A ground-state bootstrap for a spin-½ chain of period two with XXX, YZY and Z terms

Each cell n ∈ ℤ has two spins ½, with Pauli matrices (Xₙ, Yₙ, Zₙ) and (X′ₙ, Y′ₙ, Z′ₙ), and

H = Σₙ [XₙX′ₙXₙ₊₁ + 1.5 (YₙZ′ₙYₙ₊₁ + Zₙ)].

Without a trial state, bound ⟨YₙZ′ₙYₙ₊₁⟩ and the energy per cell, e, in every translation-invariant ground state.

Bounds are rounded outwards (lower ones down, upper ones up). Widths and percentages come from the printed bounds.

A ground state is stationary and no local operator A can lower its energy, so ⟨[H, A]⟩ = 0 and ⟨A†[H, A]⟩ ≥ 0. For example,

[H, Xₙ] = 2i(1.5Yₙ − 1.5Yₙ₋₁Z′ₙ₋₁Zₙ − 1.5ZₙZ′ₙYₙ₊₁),
[H, Zₙ] = 2i(−Xₙ₋₁X′ₙ₋₁Yₙ + 1.5Yₙ₋₁Z′ₙ₋₁Xₙ + 1.5XₙZ′ₙYₙ₊₁ − YₙX′ₙXₙ₊₁),
[H, X′ₙ] = 2i(1.5YₙY′ₙYₙ₊₁),
[H, Z′ₙ] = 2i(−XₙY′ₙXₙ₊₁).

A semidefinite program over locally translation-invariant density matrices on five spins (ordered 1, 1′, 2, …) gives only ⟨YₙZ′ₙYₙ₊₁⟩ ≥ −1. Each line adds one equation, or the real part of one inequality, rescaled and with its strings translated to the origin. It was picked for its gain and brevity, from up to 12 violated ones tried at that step. Its value at the previous optimum and the program's new bound follow. Any last steps that gained almost nothing are left out.
- A = X₁Z′₁ − 2iY₁Z′₁: ⟨15Z₁ + 10X₁X′₁X₂ + 6Y₁Z′₁Y₂⟩ ≤ −12 (was −6.00), and now ⟨YₙZ′ₙYₙ₊₁⟩ ≥ −0.906.
- A = Y₁Z′₁X₂: ⟨3Z₁ + 3X₁Z′₁X₂ − 3Y₁Z′₁Y₂ − 2X₁X′₁Z₂Z′₂X₃ + 3Y₁Z′₁Z₂Z′₂Y₃⟩ = 0 (was 1.90), and now ⟨YₙZ′ₙYₙ₊₁⟩ ≥ −0.860.
- A = Z₁Y′₁Z₂: ⟨3X₁X′₁X₂ − 2Y₁Z′₁Y₂ − 2X₁X′₁Y₂Y′₂Z₃ + 3Y₁Z′₁X₂Y′₂Z₃ + 3Z₁Y′₁X₂Z′₂Y₃ − 2Z₁Y′₁Y₂X′₂X₃⟩ = 0 (was 2.41), and now ⟨YₙZ′ₙYₙ₊₁⟩ ≥ −0.830.
- A = Y′₁: ⟨2X₁Z′₁X₂ − 3Y₁X′₁Y₂⟩ = 0 (was −0.32), and now ⟨YₙZ′ₙYₙ₊₁⟩ ≥ −0.826.

Starting afresh from ⟨YₙZ′ₙYₙ₊₁⟩ ≤ 1:
- A = 2X₁ − iY₁: ⟨15Z₁ + 4X₁X′₁X₂ + 24Y₁Z′₁Y₂⟩ ≤ −12 (was 24.00), and now ⟨YₙZ′ₙYₙ₊₁⟩ ≤ 0.130.
- A = Y₁Z′₁X₂: ⟨3Z₁ + 3X₁Z′₁X₂ − 3Y₁Z′₁Y₂ − 2X₁X′₁Z₂Z′₂X₃ + 3Y₁Z′₁Z₂Z′₂Y₃⟩ = 0 (was −4.11), and now ⟨YₙZ′ₙYₙ₊₁⟩ ≤ 0.019.
- A = X₁ + 2iX₁Y′₁ + 2Y₁Y′₁: ⟨27Z₁ + 16X₁X′₁X₂ + 4X₁Z′₁X₂ + 6Y₁X′₁Y₂ + 30Y₁Z′₁Y₂ − 4X₁X′₁Y₂Y′₂ − 6Y₁Z′₁X₂Y′₂⟩ ≤ −24 (was −21.51), and now ⟨YₙZ′ₙYₙ₊₁⟩ ≤ 0.005.
- A = 3X′₁ − Z′₁: ⟨2X₁X′₁X₂ + 6X₁Z′₁X₂ + 9Y₁X′₁Y₂ + 27Y₁Z′₁Y₂⟩ ≤ 0 (was 2.46), and now ⟨YₙZ′ₙYₙ₊₁⟩ ≤ −0.0008.

Starting afresh from e ≤ 2.216:
- A = X₁Z′₁ − iY₁Z′₁: ⟨3Z₁ + 2X₁X′₁X₂ + 3Y₁Z′₁Y₂⟩ ≤ −3 (was 4.43), and now e ≤ −1.499.

The state may be averaged over complex conjugation and over the Pauli strings that commute with H, which settles many equations. With the remaining ones that fit the window (for single strings A within it), and the inequalities of all A on k adjacent spins, the bounds are as follows. Widths are those of e, relative to the estimate |e| ≈ 2.05278 from the trial state below.

spins | k | equations | ⟨YₙZ′ₙYₙ₊₁⟩ | e | width / |e| | time
3 | 1 | 1 | −0.946 to 0.001 | −2.346 to −1.499 | 41% | 0.07 s
4 | 1 | 2 | −0.946 to 0.001 | −2.346 to −1.499 | 41% | 0.08 s
5 | 3 | 8 | −0.763 to −0.399 | −2.216 to −1.834 | 19% | 0.3 s
6 | 3 | 16 | −0.761 to −0.401 | −2.216 to −1.834 | 19% | 0.5 s
7 | 4 | 64 | −0.703 to −0.431 | −2.121 to −1.887 | 11% | 6 s

A matrix-product state of bond dimension 32 has ⟨YₙZ′ₙYₙ₊₁⟩ = −0.5232 and proves e ≤ −2.05278. On seven spins:

conditions | ⟨YₙZ′ₙYₙ₊₁⟩
equations only | −0.822 to 0.822
equations, k = 1 | −0.820 to −0.119
equations, k = 2 | −0.795 to −0.135
equations, k = 3 | −0.730 to −0.416
equations, k = 4 | −0.703 to −0.431
e ≤ −2.05278 only | −0.799 to −0.360
equations, k = 4, e ≤ −2.05278 | −0.667 to −0.457

The interval from commutators, of width 0.272, is 1.6 times narrower than the one from the trial energy, of width 0.439. On seven spins positivity alone gives e ≥ −2.121, and commutators add nothing to these digits. Without a trial state, the best bounds are −0.703 ≤ ⟨YₙZ′ₙYₙ₊₁⟩ ≤ −0.431 and −2.121 ≤ e ≤ −1.887. They come from the first table's row for seven spins. The programs' certificates are not printed.